Which rows of the Q and G conditions a lower bound can do without

Example 1: phosphaethyne, in 6-31G**

Phosphaethyne (CHP, SMILES C#P). Its nuclei are fixed at these points, in Å:
C 0 0 1.007
P 0 0 −0.54
H 0 0 2.063
We keep 10 electrons in 31 localized RHF/6-31G** orbitals, and freeze 12 core electrons. Filled in Hartree–Fock: 1 = σ(C–P), 2 = πx(C–P), 3 = πy(C–P), 4 = σ(C–H), 5 = sp(P). Empty: 6 = σ*(C–P), 7 = πx*(C–P), 8 = πy*(C–P), 9 = σ*(C–H). Outer (empty, and beyond the valence shells): 10–18 = s, px, py, pz, dxy, dyz, dz², dxz, dx²−y² on C; 19–27 = s, px, py, pz, dxy, dyz, dz², dxz, dx²−y² on P; 28–31 = s, px, py, pz on H.

H is the Hamiltonian in these orbitals, defined by its integrals rounded to doubles, and E₀ is its lowest singlet energy, in this finite basis and not the continuum. Energies are in millihartree, measured from the Hartree–Fock energy, rounded to −379.10499 hartree. Hartree–Fock means the solution that our iterations reach, which need not be the lowest. Bounds are proved, rounding errors included, and other numbers are only computed. The bounds are rounded outwards, and the windows between them come from the printed numbers, as do percentages. A solve can stop short of its optimum, usually by under 0.1 millihartree, so two solves of the same program can differ slightly.

A lower bound L comes from a semidefinite program that writes H − L as a sum of squares, plus terms that vanish at this electron number and spin. The P, Q and G conditions supply the squares O†O in which O is a sum of terms a_p a_q (P), of terms a†_p a†_q (Q), or of terms a†_p a_q and a constant (G). The dual program minimizes the energy over one- and two-electron density matrices that give the vanishing terms a zero mean and no allowed square a negative one. No real state need have these relaxed density matrices. A square's mean is a quadratic form in its coefficients, so each condition says that this form's matrix has no negative eigenvalue. To write it, we normal-order the terms with respect to Hartree–Fock, and count distinct products of spin-orbital operators as orthonormal.

An upper bound comes from a trial state, for which we try two or more choices of orbitals and starting point, suggested by a rough solve of a larger program that also has squares of cubic operators, and keep the most promising. Apart from the bound, we compute the state's second-order perturbation correction, from a random sample of its terms if there are too many to sum.

A selected-CI trial state of about 1 million determinants in localized orbitals gives E₀ ≤ −273.2, and second-order perturbation theory would lower its energy by 1.3. P, Q and G give E₀ ≥ −339.1, so the window between the bounds is 65.9 wide.

Each of P, Q and G splits into blocks by the spin of O, with a row for each of its orthonormal two-operator terms. The table describes an optimal certificate. A block's weight is the sum of its squared coefficients, its rank counts the orthogonal squares that weigh over 1 millihartree, and its slack is the mean of its squares in the trial state. A spin multiplet of squares counts once in the rank, and in full in the weight.
block | rows | rank | weight | slack
singlet P | 496 | 356 | 46000 | 12.3
triplet P | 465 | 282 | 91000 | 10.9
singlet Q | 496 | 6 | 540 | 2.2
triplet Q | 465 | 0 | under 1 | 0.0
singlet G | 961 | 124 | 44000 | 27.8
triplet G | 961 | 79 | 22000 | 12.7

We now remove rows from Q and G, to make the program smaller. We sort the orbitals into classes: f = 1–5 (filled); e = 6–9 (empty valence); o = 10–31 (outer). The rows f†o of G are the terms a†_p a_q with p in f and q in o, the rows f†o† of Q are the terms a†_p a†_q, and ∗ is any orbital. Each round tries several removals, solves each roughly to find its loss, and keeps the one that loses least per row. We then solve that one accurately, so its bound can differ a little from what the loss suggests. Before solving, we find the rows' weight in the present certificate, and their deletion cost: the mean that the squares would have at the relaxed density matrices, where they now vanish, if we just deleted those terms.

A round's candidates are all such sets of rows, each within one block, that hold over 3.5% of the rows left in Q and G, counting as one any that would remove the same pairs of orbitals from the same block. With P, Q and G alone, we pass over any candidate that has 30% or more of the weight that Q and G began with. If we have more than eight to choose from, we try the four with the lowest value of (deletion cost + 0.01 × weight + 0.3)/rows^1.5, and four others at random. We leave out of the tables any whose solve doesn't converge. We stop after 11 rounds, or sooner if our losses reach half the window of P, Q and G, or if a round has fewer than four removals to compare.

Round 1, with 2883 rows of Q and G. We try 8 of the 32 candidates.
removal | rows | weight | deletion cost
(a) f†o† from singlet Q | 110 | 5.3 | 0.27
(b) o†∗† from singlet Q | 451 | 11 | 5.4
(c) f†∗† from triplet Q | 140 | 0.0 | 0.00
(d) o†o† from triplet Q | 231 | 0.0 | 0.00
(e) o†∗† from triplet Q | 429 | 0.0 | 0.00
(f) ∗†∗† from triplet Q | 465 | 0.0 | 0.00
(g) ∗†f from singlet G | 155 | 1700 | 255
(h) o†∗ from triplet G | 682 | 2700 | 14.6
Losses (here and below, from the unrounded bounds), smallest first: (f) 0.01, (c) 0.01, (d) 0.01, (e) 0.01, (a) 0.36, (b) 2.6, (h) 15.7, (g) 1340.
We remove (f), which leaves E₀ ≥ −339.1, a window of 65.9.

Round 2, with 2418 rows of Q and G. We try 8 of the 31 candidates.
removal | rows | weight | deletion cost
(a) f†o† from singlet Q | 110 | 5.4 | 0.27
(b) o†o† from singlet Q | 253 | 3.1 | 3.1
(c) o†∗† from singlet Q | 451 | 11 | 5.4
(d) ∗†∗† from singlet Q | 496 | 540 | 0.00
(e) e†o from singlet G | 88 | 4800 | 12.7
(f) e†∗ from singlet G | 124 | 5400 | 172
(g) f†o from triplet G | 110 | 16000 | 18.4
(h) ∗†f from triplet G | 155 | 610 | 39.9
Losses, smallest first: (a) 0.35, (b) 1.9, (c) 2.6, (d) 5.0, (g) 12.4, (h) 28.6, (e) 66.0, (f) 1110.
We remove (a), which leaves E₀ ≥ −339.4, a window of 66.2.

Round 3, with 2308 rows of Q and G. We try 8 of the 29 candidates.
removal | rows | weight | deletion cost
(a) e†o† from singlet Q | 88 | 1.9 | 1.8
(b) o†o† from singlet Q | 253 | 2.7 | 2.7
(c) o†∗† from singlet Q | 341 | 4.5 | 4.4
(d) ∗†∗† from singlet Q | 386 | 460 | 0.00
(e) ∗†e from singlet G | 124 | 3500 | 135
(f) o†e from triplet G | 88 | 47 | 1.1
(g) o†o from triplet G | 484 | 2700 | 2.4
(h) ∗†f from triplet G | 155 | 600 | 40.9
Losses, smallest first: (f) 0.79, (a) 1.3, (b) 1.7, (c) 2.2, (g) 2.9, (d) 4.7, (h) 29.7, (e) 1120.
We remove (g), which leaves E₀ ≥ −342.4, a window of 69.2.

Round 4, with 1824 rows of Q and G. We try 8 of the 28 candidates.
removal | rows | weight | deletion cost
(a) o†o† from singlet Q | 253 | 2.5 | 2.5
(b) o†∗† from singlet Q | 341 | 4.3 | 4.3
(c) ∗†∗† from singlet Q | 386 | 410 | 0.00
(d) e†o from singlet G | 88 | 4600 | 12.5
(e) f†∗ from triplet G | 155 | 19000 | 42.2
(f) o†e from triplet G | 88 | 32 | 0.79
(g) ∗†f from triplet G | 155 | 570 | 44.1
(h) ∗†e from triplet G | 124 | 1200 | 18.7
Losses, smallest first: (f) 0.88, (a) 1.7, (b) 2.3, (c) 4.5, (h) 14.4, (g) 31.5, (e) 32.8, (d) 68.5.
We remove (a), which leaves E₀ ≥ −344.0, a window of 70.8.

Round 5, with 1571 rows of Q and G. We try 8 of the 26 candidates.
removal | rows | weight | deletion cost
(a) e†o† from singlet Q | 88 | 0.8 | 0.73
(b) e†∗† from singlet Q | 118 | 20 | 5.5
(c) ∗†∗† from singlet Q | 133 | 170 | 0.00
(d) e†o from singlet G | 88 | 4700 | 13.3
(e) o†e from singlet G | 88 | 260 | 9.6
(f) ∗†f from singlet G | 155 | 1900 | 260
(g) ∗†e from singlet G | 124 | 3600 | 138
(h) o†e from triplet G | 88 | 34 | 0.86
Losses, smallest first: (a) 0.57, (h) 0.94, (b) 2.4, (c) 2.9, (e) 30.0, (d) 69.4, (g) 1130, (f) 1620.
We remove (a), which leaves E₀ ≥ −344.6, a window of 71.4.

Round 6, with 1483 rows of Q and G. We try 8 of the 23 candidates.
removal | rows | weight | deletion cost
(a) o†o from singlet G | 484 | 9400 | 14.9
(b) o†∗ from singlet G | 682 | 9700 | 103
(c) f†o from triplet G | 110 | 18000 | 23.2
(d) f†∗ from triplet G | 155 | 19000 | 45.3
(e) o†e from triplet G | 88 | 34 | 0.90
(f) o†∗ from triplet G | 198 | 51 | 17.1
(g) ∗†f from triplet G | 155 | 480 | 47.3
(h) ∗†o from triplet G | 198 | 19000 | 25.4
Losses, smallest first: (e) 0.97, (f) 15.1, (c) 22.5, (h) 29.2, (g) 33.6, (d) 35.5, (a) 115, (b) 479.
We remove (e), which leaves E₀ ≥ −345.6, a window of 72.4.

Round 7, with 1395 rows of Q and G. We try 8 of the 20 candidates.
removal | rows | weight | deletion cost
(a) e†∗ from singlet G | 124 | 5600 | 177
(b) o†e from singlet G | 88 | 260 | 10.0
(c) o†o from singlet G | 484 | 9500 | 14.9
(d) o†∗ from singlet G | 682 | 9900 | 103
(e) e†o from triplet G | 88 | 900 | 1.7
(f) e†∗ from triplet G | 124 | 1100 | 29.4
(g) o†f from triplet G | 110 | 17 | 16.1
(h) ∗†f from triplet G | 155 | 470 | 47.9
Losses, smallest first: (e) 2.6, (g) 14.1, (f) 26.0, (b) 30.4, (h) 34.3, (c) 116, (d) 485, (a) 1180.
We remove (e), which leaves E₀ ≥ −348.2, a window of 75.0.

Round 8, with 1307 rows of Q and G. We try 8 of the 17 candidates.
removal | rows | weight | deletion cost
(a) e†o from singlet G | 88 | 4500 | 12.6
(b) o†e from singlet G | 88 | 270 | 10.6
(c) o†o from singlet G | 484 | 9400 | 14.6
(d) o†∗ from singlet G | 682 | 9700 | 103
(e) ∗†f from singlet G | 155 | 1900 | 262
(f) f†∗ from triplet G | 155 | 20000 | 45.7
(g) o†f from triplet G | 110 | 17 | 16.4
(h) ∗†∗ from triplet G | 301 | 20000 | 0.00
Losses, smallest first: (g) 14.7, (b) 30.7, (h) 33.7, (f) 33.7, (a) 74.3, (c) 127, (d) 496, (e) 1670.
We remove (h), which leaves E₀ ≥ −381.8, a window of 108.6.

In all, removing 65% of the rows of Q and G has taken the window from 65.9 to 108.6.

Example 2: phosphirane with its C1–P bond stretched to 2.20 Å, in 6-31G

The definitions and methods carry over from above, with every symbol now referring to this example.

Phosphirane (C₂H₅P, SMILES C1CP1, with its heavy atoms numbered from the left), with its C1–P bond stretched from 1.85 to 2.20 Å. Its nuclei are fixed at these points, in Å:
C1 −0.002 0.711 −1.101
C2 −0.017 −0.728 −0.761
P 0.097 0.008 0.981
H4 0.919 1.187 −1.378
H5 −0.921 1.24 −1.271
H6 −0.925 −1.282 −0.971
H7 0.872 −1.285 −1.039
H8 −1.292 0.128 1.119
We keep 18 electrons in 34 localized RHF/6-31G orbitals, and freeze 14 core electrons. Filled in Hartree–Fock: 1 = σ(C1–C2), 2 = p(C1) + p(P), 3 = σ(C1–H4), 4 = σ(C1–H5), 5 = σ(C2–P), 6 = σ(C2–H6), 7 = σ(C2–H7), 8 = sp(P), 9 = σ(P–H8). Empty: 10 = σ*(C1–C2), 11 = σ*(C1–P), 12 = σ*(C1–H4), 13 = σ*(C1–H5), 14 = σ*(C2–P), 15 = σ*(C2–H6), 16 = σ*(C2–H7), 17 = σ*(P–H8). Outer (empty, and beyond the valence shells): 18–21 = s, px, py, pz on C1; 22–25 = s, px, py, pz on C2; 26–29 = s, px, py, pz on P; 30 = s on H4; 31 = s on H5; 32 = s on H6; 33 = s on H7; 34 = s on H8.

Energies are in millihartree, measured from the Hartree–Fock energy, rounded to −419.23403 hartree.

The T2′ condition supplies (C + u)†(C + u) + (C + v)(C + v)†, whose three-body parts cancel. Here C is a sum of cubic terms a†_p a_q a_r, and u and v are sums of single annihilators. We use the doublet part of T2′, in which C has spin ½ and is a sum of terms E_pq a_r, where E_pq = a†_p↑ a_q↑ + a†_p↓ a_q↓.

A selected-CI trial state of about 1 million determinants in localized orbitals gives E₀ ≤ −287.4, and second-order perturbation theory would lower its energy by 6.6. P, Q and G give E₀ ≥ −396.0, so the window between the bounds is 108.6 wide.

We also impose T2′ on the 19652 index triples pqr with at most one outer index, and keep it throughout this search. Then E₀ ≥ −308.0, a window of 20.6.

The table describes an optimal certificate, apart from its T2′ squares. With T2′, the ranks can depend on how many squares our solver starts with, and need not be what the optimum requires.
block | rows | rank | weight | slack
singlet P | 595 | 187 | 13000 | 0.9
triplet P | 561 | 167 | 15000 | 0.3
singlet Q | 595 | 9 | 2400 | 0.9
triplet Q | 561 | 0 | under 1 | 0.0
singlet G | 1156 | 88 | 10000 | 6.2
triplet G | 1156 | 34 | 780 | 0.0

We now remove rows from Q and G, to make the program smaller. We sort the orbitals into classes: c = 2, 11 (most correlated, with an occupation in the trial state more than 0.06 from Hartree–Fock's); f = 1, 3–9 (other filled); e = 10, 12–17 (other empty valence); o = 18–34 (outer). The rows c†o of G are the terms a†_p a_q with p in c and q in o, the rows c†o† of Q are the terms a†_p a†_q, and ∗ is any orbital.

Round 1, with 3468 rows of Q and G. We try 8 of the 32 candidates.
removal | rows | weight | deletion cost
(a) f†∗† from triplet Q | 236 | 0.0 | 0.00
(b) o†∗† from triplet Q | 425 | 0.0 | 0.00
(c) ∗†∗† from triplet Q | 561 | 0.0 | 0.00
(d) f†o from singlet G | 136 | 3100 | 9.2
(e) o†o from singlet G | 289 | 2000 | 8.4
(f) ∗†e from singlet G | 238 | 2600 | 53.3
(g) e†∗ from triplet G | 238 | 5.2 | 0.08
(h) o†∗ from triplet G | 578 | 14 | 0.09
Losses (here and below, from the unrounded bounds), smallest first: (c) 0.00, (a) 0.00, (b) 0.00, (g) 0.01, (h) 0.03, (d) 9.5, (f) 14.9, (e) 27.7.
We remove (c), which leaves E₀ ≥ −308.0, a window of 20.6.

Round 2, with 2907 rows of Q and G. We try 8 of the 31 candidates.
removal | rows | weight | deletion cost
(a) f†∗ from singlet G | 272 | 6100 | 101
(b) o†∗ from singlet G | 578 | 2000 | 30.5
(c) ∗†f from singlet G | 272 | 1400 | 102
(d) e†∗ from triplet G | 238 | 5.2 | 0.08
(e) o†f from triplet G | 136 | 0.1 | 0.06
(f) o†o from triplet G | 289 | 14 | 0.02
(g) o†∗ from triplet G | 578 | 14 | 0.09
(h) ∗†f from triplet G | 272 | 3.0 | 0.15
Losses, smallest first: (f) 0.01, (d) 0.01, (e) 0.02, (h) 0.02, (g) 0.03, (c) 25.2, (a) 27.9, (b) 30.2.
We remove (f), which leaves E₀ ≥ −308.0, a window of 20.6.

Round 3, with 2618 rows of Q and G. We try 8 of the 30 candidates.
removal | rows | weight | deletion cost
(a) e†o† from singlet Q | 119 | 0.9 | 0.86
(b) ∗†∗† from singlet Q | 595 | 2400 | 0.00
(c) ∗†∗ from singlet G | 1156 | 10000 | 0.20
(d) e†∗ from triplet G | 238 | 1.5 | 0.05
(e) o†∗ from triplet G | 289 | 0.1 | 0.05
(f) ∗†f from triplet G | 272 | 0.3 | 0.09
(g) ∗†e from triplet G | 238 | 18 | 0.03
(h) ∗†∗ from triplet G | 867 | 570 | 0.00
Losses, smallest first: (d) 0.01, (e) 0.01, (g) 0.01, (h) 0.02, (f) 0.02, (a) 0.79, (b) 2.4, (c) 31.0.
We remove (h), which leaves E₀ ≥ −308.0, a window of 20.6.

Round 4, with 1751 rows of Q and G. We try 8 of the 23 candidates.
removal | rows | weight | deletion cost
(a) f†o† from singlet Q | 136 | 3.5 | 0.06
(b) f†∗† from singlet Q | 244 | 2400 | 22.2
(c) e†o† from singlet Q | 119 | 0.9 | 0.87
(d) o†∗† from singlet Q | 442 | 8.9 | 5.1
(e) e†o from singlet G | 119 | 480 | 1.0
(f) o†f from singlet G | 136 | 18 | 17.8
(g) o†e from singlet G | 119 | 40 | 0.62
(h) ∗†c from singlet G | 68 | 350 | 13.1
Losses, smallest first: (a) 0.07, (c) 0.80, (g) 0.80, (e) 2.0, (b) 2.5, (d) 2.5, (f) 9.8, (h) 10.2.
We remove (a), which leaves E₀ ≥ −308.1, a window of 20.7.

Round 5, with 1615 rows of Q and G. We try 8 of the 22 candidates.
removal | rows | weight | deletion cost
(a) e†o† from singlet Q | 119 | 0.9 | 0.86
(b) o†o† from singlet Q | 153 | 3.9 | 3.8
(c) o†∗† from singlet Q | 306 | 5.3 | 5.0
(d) f†o from singlet G | 136 | 3300 | 9.2
(e) e†o from singlet G | 119 | 480 | 1.0
(f) o†e from singlet G | 119 | 40 | 0.63
(g) ∗†f from singlet G | 272 | 1400 | 103
(h) ∗†∗ from singlet G | 1156 | 10000 | 0.20
Losses, smallest first: (a) 0.79, (f) 0.79, (e) 2.0, (b) 2.4, (c) 2.4, (d) 10.0, (g) 25.8, (h) 31.5.
We remove (a), which leaves E₀ ≥ −308.8, a window of 21.4.

Round 6, with 1496 rows of Q and G. We try 8 of the 24 candidates.
removal | rows | weight | deletion cost
(a) f†e† from singlet Q | 56 | 4.5 | 0.07
(b) f†∗† from singlet Q | 108 | 1700 | 16.7
(c) o†o† from singlet Q | 153 | 3.0 | 3.0
(d) o†∗† from singlet Q | 187 | 3.5 | 3.2
(e) f†e from singlet G | 56 | 1700 | 32.0
(f) o†e from singlet G | 119 | 42 | 0.65
(g) ∗†o from singlet G | 578 | 6400 | 20.8
(h) ∗†∗ from singlet G | 1156 | 11000 | 0.19
Losses, smallest first: (a) 0.08, (f) 0.81, (b) 1.6, (c) 1.6, (d) 1.6, (e) 8.2, (g) 31.0, (h) 31.2.
We remove (a), which leaves E₀ ≥ −308.9, a window of 21.5.

Round 7, with 1440 rows of Q and G. We try 8 of the 22 candidates.
removal | rows | weight | deletion cost
(a) c†∗† from singlet Q | 67 | 23 | 0.98
(b) o†o† from singlet Q | 153 | 2.9 | 2.9
(c) o†∗† from singlet Q | 187 | 3.3 | 3.1
(d) e†o from singlet G | 119 | 490 | 1.0
(e) e†∗ from singlet G | 238 | 1500 | 71.8
(f) o†e from singlet G | 119 | 42 | 0.65
(g) o†∗ from singlet G | 578 | 2100 | 30.9
(h) ∗†∗ from singlet G | 1156 | 11000 | 0.19
Losses, smallest first: (a) 0.81, (f) 0.82, (b) 1.5, (c) 1.5, (d) 2.0, (e) 19.7, (g) 31.1, (h) 31.2.
We remove (f), which leaves E₀ ≥ −309.7, a window of 22.3.

Round 8, with 1321 rows of Q and G. We try 8 of the 22 candidates.
removal | rows | weight | deletion cost
(a) c†∗† from singlet Q | 67 | 22 | 0.96
(b) o†o† from singlet Q | 153 | 2.9 | 2.9
(c) o†∗† from singlet Q | 187 | 3.3 | 3.0
(d) ∗†∗† from singlet Q | 284 | 1600 | 0.00
(e) c†∗ from singlet G | 68 | 610 | 12.7
(f) e†f from singlet G | 56 | 43 | 42.9
(g) e†o from singlet G | 119 | 580 | 1.4
(h) ∗†∗ from singlet G | 1037 | 11000 | 0.19
Losses, smallest first: (a) 0.78, (b) 1.4, (d) 1.5, (c) 1.5, (g) 2.9, (e) 11.0, (f) 11.9, (h) 30.4.
We remove (d), which leaves E₀ ≥ −311.2, a window of 23.8.

Round 9, with 1037 rows of Q and G. We try 8 of the 17 candidates.
removal | rows | weight | deletion cost
(a) e†f from singlet G | 56 | 43 | 42.2
(b) e†o from singlet G | 119 | 610 | 1.5
(c) e†∗ from singlet G | 238 | 1800 | 70.2
(d) o†o from singlet G | 289 | 2200 | 10.2
(e) o†∗ from singlet G | 459 | 2200 | 30.2
(f) ∗†f from singlet G | 272 | 1700 | 101
(g) ∗†o from singlet G | 578 | 6900 | 21.9
(h) ∗†∗ from singlet G | 1037 | 12000 | 0.18
Losses, smallest first: (b) 2.8, (a) 11.8, (c) 19.4, (f) 25.5, (d) 28.0, (e) 29.9, (g) 29.9, (h) 30.0.
We remove (b), which leaves E₀ ≥ −314.0, a window of 26.6.

Round 10, with 918 rows of Q and G. We try 8 of the 18 candidates.
removal | rows | weight | deletion cost
(a) c†∗ from singlet G | 68 | 510 | 11.2
(b) f†f from singlet G | 64 | 1200 | 29.7
(c) f†e from singlet G | 56 | 1500 | 25.3
(d) o†c from singlet G | 34 | 11 | 3.2
(e) o†o from singlet G | 289 | 1900 | 10.0
(f) o†∗ from singlet G | 459 | 2000 | 28.6
(g) ∗†o from singlet G | 459 | 4900 | 19.5
(h) ∗†∗ from singlet G | 918 | 9000 | 0.15
Losses, smallest first: (d) 2.3, (c) 6.6, (a) 9.7, (b) 12.4, (e) 25.6, (g) 27.0, (f) 27.1, (h) 27.2.
We remove (h), which leaves E₀ ≥ −341.2, a window of 53.8.

In all, removing 100% of the rows of Q and G has taken the window from 20.6 to 53.8.